A sum of squares for the transverse-field Ising model on a tree of five sites

Each site has a spin ½ with Pauli matrices X, Y, Z, and a string is a product of these. Enclose the lowest eigenvalue E₀ of
  (a) H = −3Z₁Z₂ − 3Z₂Z₃ − 2Z₂Z₄ − 2Z₄Z₅ − 4X₁ − 2X₂ − 4X₃ − 4X₄ − 2X₅
  (b) H = 3Z₁Z₂ + 3Z₂Z₃ + 3Z₂Z₄ + 3Z₄Z₅ − 5X₁ − 5X₂ − 5X₃ − 5X₄ − 5X₅

Bounds are rounded outwards (lower ones down, upper ones up). Unless stated otherwise, percentages come from the rounded numbers as printed.

(a) Giving each term its own lowest eigenvalue, E₀ ≥ −26. The aim is to write the energy as a constant plus squares A†A, whose means cannot be negative. H is unchanged by the site permutation (1 3). Average the ground state over the group that this generates, and write ≃ between operators that then have equal means. Then H ≃ −6Z₁Z₂ − 2Z₂Z₄ − 2Z₄Z₅ − 8X₁ − 2X₂ − 4X₄ − 2X₅. In A†A, two strings with real coefficients leave a cross term only if they commute, and a relative factor i reverses that. Take
  A₁ = 2Z₂Z₃ − X₂ − 2iZ₂Y₃
    A₁†A₁ = 9 − 8X₃ + 4Y₂Y₃ ≃ 9 − 8X₁ + 4Y₁Y₂
  A₂ = 5 − 2Z₂Z₄ − 2Z₄Z₅ − 4X₄
    A₂² = 49 − 20Z₂Z₄ − 20Z₄Z₅ − 40X₄ + 8Z₂Z₅
  A₃ = 5 − 6Z₁Z₂ − 2X₂ + 4iY₁Z₂
    A₃†A₃ = 81 − 60Z₁Z₂ − 20X₂ − 48X₁ − 16Y₁Y₂
  A₄ = 2 − 2X₅ − Z₂Z₅
    A₄² = 9 − 8X₅ − 4Z₂Z₅
Let W = 4A₁†A₁ + A₂² + A₃†A₃ + 2A₄², and compare it with the energy term by term:
operator | coefficient in W | in 10H
Z₁Z₂ | −60 | −60
Z₂Z₄ | −20 | −20
Z₄Z₅ | −20 | −20
X₁ | 4·(−8) − 48 = −80 | −80
X₂ | −20 | −20
X₄ | −40 | −40
X₅ | 2·(−8) = −16 | −20
Y₁Y₂ | 4·4 − 16 = 0 | 0
Z₂Z₅ | 8 + 2·(−4) = 0 | 0
1 | 4·9 + 49 + 81 + 2·9 = 184 | 0
So 10H ≃ W − 184 − 4X₅. As ⟨W⟩ ≥ 0 and no string's mean exceeds 1 in size, E₀ ≥ (−184 − 4)/10 = −94/5 = −18.8.

For an upper bound, start from the state with X₁ = X₂ = X₃ = X₄ = X₅ = 1. With c = cos θ and s = sin θ, U = exp(iθG/2) has U†PU = cP + i·sPG if P anticommutes with G. Apply U in turn for
  G = Y₁Z₂, c₁ = 15/17, s₁ = 8/17
  G = Z₂Y₃, c₂ = 15/17, s₂ = 8/17
  G = Z₂Y₄, c₃ = 12/13, s₃ = 5/13
  G = Z₄Y₅, c₄ = 12/13, s₄ = 5/13
Only products of the fixed strings have nonzero means in the starting state, so ⟨Z₁Z₂⟩ = s₁ = 8/17, ⟨Z₂Z₃⟩ = s₂ = 8/17, ⟨Z₂Z₄⟩ = s₃ = 5/13, ⟨Z₄Z₅⟩ = s₄ = 5/13, ⟨X₁⟩ = c₁ = 15/17, ⟨X₂⟩ = c₁c₂c₃ = 2700/3757, ⟨X₃⟩ = c₂ = 15/17, ⟨X₄⟩ = c₃c₄ = 144/169, ⟨X₅⟩ = c₄ = 12/13. This gives ⟨H⟩ = −3·(8/17) − 3·(8/17) − 2·(5/13) − 2·(5/13) − 4·(15/17) − 2·(2700/3757) − 4·(15/17) − 4·(144/169) − 2·(12/13) ≤ −18.1125.

Hence −18.8 ≤ E₀ ≤ −18.1125, a gap of 3.8% of the trial energy's depth below the spectrum's mean (at 0). Numerically (uncertified) E₀ ≈ −18.1741, so the lower bound has 91% of the slack. Of the unrounded lower bound's slack in the ground state, in shares rounded to add up, the squares in turn hold 35%, 17%, 23%, 20%, and the leftover terms 5%.

(b) Term by term, E₀ ≥ −37. Average as before. Then H ≃ 6Z₁Z₂ + 3Z₂Z₄ + 3Z₄Z₅ − 10X₁ − 5X₂ − 5X₄ − 5X₅. Take
  A₁ = 8 − 10X₂ + 2iY₁Z₂ + 4iY₂Z₃ + 3iY₂Z₄
    A₁†A₁ = 193 − 160X₂ − 40Y₁Y₂ + 80Z₂Z₃ + 60Z₂Z₄ + 24Z₃Z₄ ≃ 193 − 160X₂ − 40Y₁Y₂ + 80Z₁Z₂ + 60Z₂Z₄ + 24Z₁Z₄
  A₂ = 6 + 2Z₂Z₄ − 6X₄ + 2iZ₄Y₅ − Z₁Z₄
    A₂†A₂ = 81 + 24Z₂Z₄ − 72X₄ − 12Z₁Z₄ − 4Z₁Z₂ − 24Y₄Y₅
  A₃ = 8Z₁ + 3Z₂ − 7iY₁ − iY₂
    A₃†A₃ = 123 + 48Z₁Z₂ − 112X₁ − 6X₂ + 14Y₁Y₂
  A₄ = 6Z₄ + 9Z₅ − 3iY₄ − 8iY₅
    A₄†A₄ = 190 + 108Z₄Z₅ − 36X₄ − 144X₅ + 48Y₄Y₅
Let W = A₁†A₁ + 2A₂†A₂ + 3A₃†A₃ + A₄†A₄:
operator | in W | in 36H
Z₁Z₂ | 80 + 2·(−4) + 3·48 = 216 | 216
Z₂Z₄ | 60 + 2·24 = 108 | 108
Z₄Z₅ | 108 | 108
X₁ | 3·(−112) = −336 | −360
X₂ | −160 + 3·(−6) = −178 | −180
X₄ | 2·(−72) − 36 = −180 | −180
X₅ | −144 | −180
Y₁Y₂ | −40 + 3·14 = 2 | 0
Z₁Z₄ | 24 + 2·(−12) = 0 | 0
Y₄Y₅ | 2·(−24) + 48 = 0 | 0
1 | 193 + 2·81 + 3·123 + 190 = 914 | 0
So 36H ≃ W − 914 − 24X₁ − 2X₂ − 36X₅ − 2Y₁Y₂. Thus E₀ ≥ (−914 − 24 − 2 − 36 − 2)/36 = −163/6 ≥ −27.1667.

For an upper bound, start from the state with X₁ = X₂ = X₃ = X₄ = X₅ = 1. Apply U in turn for
  G = Y₁Z₂, c₁ = 24/25, s₁ = −7/25
  G = Z₂Y₄, c₂ = 24/25, s₂ = −7/25
  G = Z₂Y₃, c₃ = 24/25, s₃ = −7/25
  G = Z₄Y₅, c₄ = 24/25, s₄ = −7/25
Then ⟨Z₁Z₂⟩ = s₁ = −7/25, ⟨Z₂Z₃⟩ = s₃ = −7/25, ⟨Z₂Z₄⟩ = s₂ = −7/25, ⟨Z₄Z₅⟩ = s₄ = −7/25, ⟨X₁⟩ = c₁ = 24/25, ⟨X₂⟩ = c₁c₂c₃ = 13824/15625, ⟨X₃⟩ = c₃ = 24/25, ⟨X₄⟩ = c₂c₄ = 576/625, ⟨X₅⟩ = c₄ = 24/25. This gives ⟨H⟩ = 3·(−7/25) + 3·(−7/25) + 3·(−7/25) + 3·(−7/25) − 5·(24/25) − 5·(13824/15625) − 5·(24/25) − 5·(576/625) − 5·(24/25) ≤ −26.7916.

Hence −27.1667 ≤ E₀ ≤ −26.7916, a gap of 1.4% of the trial energy's depth below the spectrum's mean (at 0). Numerically E₀ ≈ −26.8382, so the lower bound has 88% of the slack. The squares hold 28%, 20%, 6%, 6%, and the leftover terms 40%.